Free energy of the Ising antiferromagnet in a field on a two-dimensional net with coordination 4 and 6

The infinite net has sites A and B in each cell (x,y). The bonds are A–A(1,0), A–A(0,1), A–B, A–B(0,−1), B–B(0,1) and their translates, where a bare letter means cell 0. Each site has a spin + or −, and δᵢⱼ is 1 for equal spins and 0 otherwise, while uᵢ is 1 for + and 0 for −. The Boltzmann weight has a factor (2/3)^δᵢⱼ for each bond and 3^uᵢ for each site. Up to a shift of the energy's zero, that is H = −ΣJσᵢσⱼ − hΣσᵢ with βJ = −0.203 and βh = 0.549. Z sums these weights on a box of N sites with free boundaries. Bound p = lim (ln Z)/N, which is −βf per site.

Bounds are rounded outwards (lower ones down, upper ones up). Gaps and percentages come from the printed numbers.

Give the states +, − independent probabilities (8/13, 5/13) on A; (17/26, 9/26) on B. By Gibbs–Bogoliubov, p is at least any state's entropy plus its mean log weight, here 0.6557 + 1.3358 ln(2/3) + (33/52) ln 3, so p ≥ 0.8112.

Order the sites by y, then x, then letter, and write the weight as a product of one factor W per site, which depends on that site and on a few earlier ones, its shield. Summing over the last site turns its W into a number R(shield), and so on backwards, so each site multiplies Z by between min R and max R. Moving a positive factor from some sites in one W to their translates in another leaves p unchanged, and can make R more even. Each site is numbered 0, and its shield 1, 2, … is the first k of its list, but always includes those before the semicolon, with which it interacts.
A: A(−1,0), B(0,−1), A(0,−1); B(1,−1), A(1,−1), B(−1,0), B(2,−1), A(2,−1), B(−2,0), B(3,−1), A(−2,0)
B: A, B(0,−1); B(−1,0), A(−1,0), B(1,−1), B(−2,0), A(1,−1), A(−2,0), B(2,−1), A(2,−1), B(−3,0)

With nothing moved, only the sites that interact with site 0 matter.
A: W = (2/3)^(δ₀₁ + δ₀₂ + δ₀₃) · 3^u₀, so R(+++) = 8/9 + 1 = 17/9, R(++−) = R(+−+) = R(−++) = 4/3 + 2/3 = 2, R(+−−) = R(−+−) = R(−−+) = 2 + 4/9 = 22/9, R(−−−) = 3 + 8/27 = 89/27.
B: W = (2/3)^(δ₀₁ + δ₀₂) · 3^u₀, so R(++) = 4/3 + 1 = 7/3, R(+−) = R(−+) = 2 + 2/3 = 8/3, R(−−) = 3 + 4/9 = 31/9.
Hence 17/9 × 7/3 ≤ e^(2p) ≤ 89/27 × 31/9, and 0.741 ≤ p ≤ 1.215.

At k = 2, move factors from 1,2 of B to 0,2 of A; 1 of A to 0 of A; 3 of A to 0 of A; 2 of A to 0 of B; 1 of B to 0 of A and 2 of B to 0 of B.
A: W = (2/3)^(δ₀₁ + δ₀₂ + δ₀₃) · 3^u₀ · (15/14)^δ₀₂ · (23/26)^(2u₀ − u₁ − u₃) · (19/17)^u₂ · (6/7)^u₀, so R(+++) = 0.9124 + 1.4282 ≈ 2.341, R(++−) = R(−++) = 1.211 + 0.842 = 2.053, R(+−+) = 1.143 + 0.913 = 2.056, R(+−−) = R(−−+) = 1.5165 + 0.5383 ≈ 2.055, R(−+−) = 1.606 + 0.497 = 2.103, R(−−−) = 2.0123 + 0.3175 ≈ 2.330.
B: W = (2/3)^(δ₀₁ + δ₀₂) · 3^u₀ · (14/15)^δ₁₂ · (17/19)^u₀ · (7/6)^(−u₀ + u₁ + u₂), so R(++) = 1.299 + 1.270 = 2.569, R(+−) = R(−+) = 1.789 + 0.778 = 2.567, R(−−) = 2.147 + 0.415 = 2.562.
Hence, rounding outwards, 2.052 × 2.562 ≤ e^(2p) ≤ 2.341 × 2.570, and 0.829 ≤ p ≤ 0.898.

Next, arbitrary moved factors are optimized for each side separately, the lower one by a local search. The upper bound is then the Markov entropy decomposition, which replaces the entropy per site by that of a site given its shield. Gaps are relative to Δ = p − 0.7356, the gain over uniformly random states, which is 0.115 at the midpoint of the best bounds.
k | shield states | p ≥ | p ≤ | gap/Δ | time
2 | 12 | 0.831 | 0.865 | 30% | 0.1 s
3 | 16 | 0.831 | 0.865 | 30% | 0.1 s
4 | 32 | 0.837 | 0.865 | 24% | 0.1 s
5 | 64 | 0.8459 | 0.8546 | 7.6% | 0.1 s
7 | 256 | 0.8473 | 0.8530 | 5.0% | 0.4 s
9 | 1,024 | 0.8495 | 0.8512 | 1.5% | 2 s
11 | 4,096 | 0.8497 | 0.8509 | 1.0% | 25 s

Adding A(1,−1) for A and B(1,−1) for B at k = 5 divides the gap by 3.2, while adding B(−1,0) for B at k = 3 doesn't change it to the digits shown. The Bethe approximation, 0.8550, lies 3.6% of Δ above the best upper bound. At k = 7, the upper bound is 1.215 with nothing moved, 0.9176 with one-site factors, 0.8543 with pairs, 0.8531 with triples and 0.8530 with four-site factors, as with all factors.

The local distribution that attains the k = 11 upper bound has, uncertified, ⟨δᵢⱼ⟩ = 0.454 and ⟨uᵢ⟩ = 0.626, against 0.534 and 0.635 in the product state. With the weight 3^(uᵢ) changed to w^(uᵢ), the bounds on p are these.
w | product state ≥ | k = 7 ≥ | k = 7 ≤
3/2 | 0.399 | 0.4400 | 0.4470
2 | 0.563 | 0.6023 | 0.6089
5/2 | 0.697 | 0.7348 | 0.7409
3 | 0.811 | 0.8473 | 0.8530
4 | 0.999 | 1.0325 | 1.0375
5 | 1.151 | 1.1826 | 1.1869
8 | 1.491 | 1.5166 | 1.5196